The equation of state of the Kondo lattice model on the frustrated diamond chain

Spin-½ electrons move on an infinite one-dimensional lattice with sites A, B and C in each cell. Each site i also has a localized spin ½, labelled i′. Each cell's bonds, with the far end's cell offset in brackets, are of two types:
  α (sides): A–B, A–C, B–A(1), C–A(1), with t = 1
  β (short diagonals): B–C, with t = −1
Coordination numbers are 4 for A, and 3 for B and C.

  H = −Σ_bonds t T_ij + Σ_sites J_K S_i·S_i′,

with T_ij = Σ_σ (c†_iσ c_jσ + h.c.), n_i = n_i↑ + n_i↓ and S_i the spin at i. Here J_K = −8. Let e(n) be the ground-state energy per site at n electrons per site. What do bounds on it prove about the chemical potential, the charge gap at n = 1/3 and phase separation?

Bounds are rounded outwards (lower ones down, upper ones up), the lines' intercepts down and trial values Φ up. Percentages come from the printed numbers.

Lower bounds come from Anderson's argument. In a symmetry-averaged state equivalent terms have equal means, so one cell of H − μ Σ n_i has the same mean as any cluster operator h with the same total coefficient for each type of term. That mean is at least the lowest level of h over all particle numbers. The equivalent sites are B ~ C. The coefficients are optimized on the sites A0 B0 C0, and then on A0 B0 C0 A1 B1, there with T_ij and S_i·S_j allowed on further pairs, in 5 s a point. Sites are named by position, so B1 is site B of cell 1. Upper bounds are from matrix-product states of bond dimension up to 56. The gap between the two is given relative to the energy that the upper bound gains over uncorrelated sites, filled at random so as to minimize just the on-site terms.

At n = 1/3, with sites numbered from 1 as listed, the coefficients on three sites, at μ = −3, round to
  h = −4(T_12 + T_13)/2 + T_23 − 8 S_1·S_1′ − 16(S_2·S_2′ + S_3·S_3′)/2 + 3 n_1 + 6(n_2 + n_3)/2.
With 0, 1, 2, … electrons the lowest levels are about 0.00, −1.372, −1.372, −0.26, 3.29, 9.63, 18.00. The proved minimum gives e ≥ [−1.3723 − 3]/3 ≥ −1.458.

The table's other lower bounds, including all those on 5 sites, come from separate certificates that are not shown. Unless stated otherwise, what follows uses the better lower bound in each row. Each certificate holds at every density, as a line of slope μ below e(n).
n | lower bound, 3 sites | lower bound, 5 sites | upper bound | uncorrelated sites | gap | the better bound's line
1/6 | −0.729 | −0.729 | −0.682 | −0.333 | 13% | −0.001 − 4.372n
1/3 | −1.458 | −1.308 | −1.224 | −0.667 | 15% | −0.193 − 3.347n
1/2 | −1.958 | −1.801 | −1.702 | −1.000 | 14% | −0.415 − 2.773n
2/3 | −2.458 | −2.232 | −2.148 | −1.333 | 10% | −0.61 − 2.434n
5/6 | −2.772 | −2.541 | −2.423 | −1.667 | 16% | −1.511 − 1.237n
1 | −3.086 | −2.687 | −2.573 | −2.000 | 20% | −2.906 + 0.219n
4/3 | −2.904 | −2.508 | −2.379 | −1.333 | 12% | −4.574 + 1.549n
5/3 | −1.791 | −1.591 | −1.505 | −0.667 | 10% | −8.018 + 3.856n
11/6 | −0.896 | −0.896 | −0.849 | −0.333 | 9.1% | −10.745 + 5.372n
Exactly, e(0) = 0 and e(2) = 0.

Since e is convex, its slopes on either side of n lie between those of any chords to a lower and a higher density. The best chords give:
  n = 1/6: μ ≥ (−0.729 − 0)/(1/6) ≥ −4.38 and μ ≤ (−1.224 + 0.729)/(1/6) ≤ −2.97
  n = 1/3: μ ≥ (−1.308 + 0.682)/(1/6) ≥ −3.76 and μ ≤ (−2.148 + 1.308)/(1/3) ≤ −2.52
  n = 1/2: μ ≥ (−1.801 + 0.682)/(1/3) ≥ −3.36 and μ ≤ (−2.148 + 1.801)/(1/6) ≤ −2.08
  n = 2/3: μ ≥ (−2.232 + 1.224)/(1/3) ≥ −3.03 and μ ≤ (−2.423 + 2.232)/(1/6) ≤ −1.14
  n = 5/6: μ ≥ (−2.541 + 2.148)/(1/6) ≥ −2.36 and μ ≤ (−2.573 + 2.541)/(1/6) ≤ −0.19
  n = 1: μ ≥ (−2.687 + 2.423)/(1/6) ≥ −1.59 and μ ≤ (−2.379 + 2.687)/(1/3) ≤ 0.93
  n = 4/3: μ ≥ (−2.508 + 2.573)/(1/3) ≥ 0.19 and μ ≤ (−1.505 + 2.508)/(1/3) ≤ 3.01
  n = 5/3: μ ≥ (−1.591 + 2.379)/(1/3) ≥ 2.36 and μ ≤ (−0.849 + 1.591)/(1/6) ≤ 4.46
  n = 11/6: μ ≥ (−0.896 + 1.505)/(1/6) ≥ 3.65 and μ ≤ (0 + 0.896)/(1/6) ≤ 5.38
The charge gap at n = 1/3, the jump of the slope, is at most −2.52 + 3.76 = 1.24. Chords cannot show that it is positive.

If two densities coexist, e is linear between them. That rules out these pairs, and any that enclose them:
  0 and 1/3: mixed with weights 1/2 and 1/2, they have energy at least −0.654, but e(1/6) ≤ −0.682;
  1/3 and 5/6: mixed with weights 1/3 and 2/3, they have energy at least −2.130, but e(2/3) ≤ −2.148;
  1/2 and 1: mixed with weights 2/3 and 1/3, they have energy at least −2.097, but e(2/3) ≤ −2.148;
  5/6 and 4/3: mixed with weights 2/3 and 1/3, they have energy at least −2.530, but e(1) ≤ −2.573;
  1 and 5/3: mixed with weights 1/2 and 1/2, they have energy at least −2.139, but e(4/3) ≤ −2.379;
  4/3 and 11/6: mixed with weights 1/3 and 2/3, they have energy at least −1.434, but e(5/3) ≤ −1.505;
  5/3 and 2: mixed with weights 1/2 and 1/2, they have energy at least −0.796, but e(11/6) ≤ −0.849.

At a given μ the density minimizes e − μn. A line a + sn and a trial value Φ of e − μn then require a + (s − μ)n ≤ Φ.
  At μ = −2.5 the state with n = 2/3 reaches −0.481, so n ≥ (−0.481 + 0.193)/(−3.347 + 2.5) ≥ 0.34 and n ≤ (−0.481 + 1.511)/(−1.237 + 2.5) ≤ 0.82.
  At μ = −0.5 the state with n = 1 reaches −2.073, so n ≥ (−2.073 + 1.511)/(−1.237 + 0.5) ≥ 0.76 and n ≤ (−2.073 + 2.906)/(0.219 + 0.5) ≤ 1.16.
  At μ = 1.5 the state with n = 4/3 reaches −4.379, so n ≥ (−4.379 + 2.906)/(0.219 − 1.5) ≥ 1.14 and n ≤ (−4.379 + 8.018)/(3.856 − 1.5) ≤ 1.55.
  At μ = 3.5 the state with n = 5/3 reaches −7.338, so n ≥ (−7.338 + 4.574)/(1.549 − 3.5) ≥ 1.41 and n ≤ (−7.338 + 10.745)/(5.372 − 3.5) ≤ 1.82.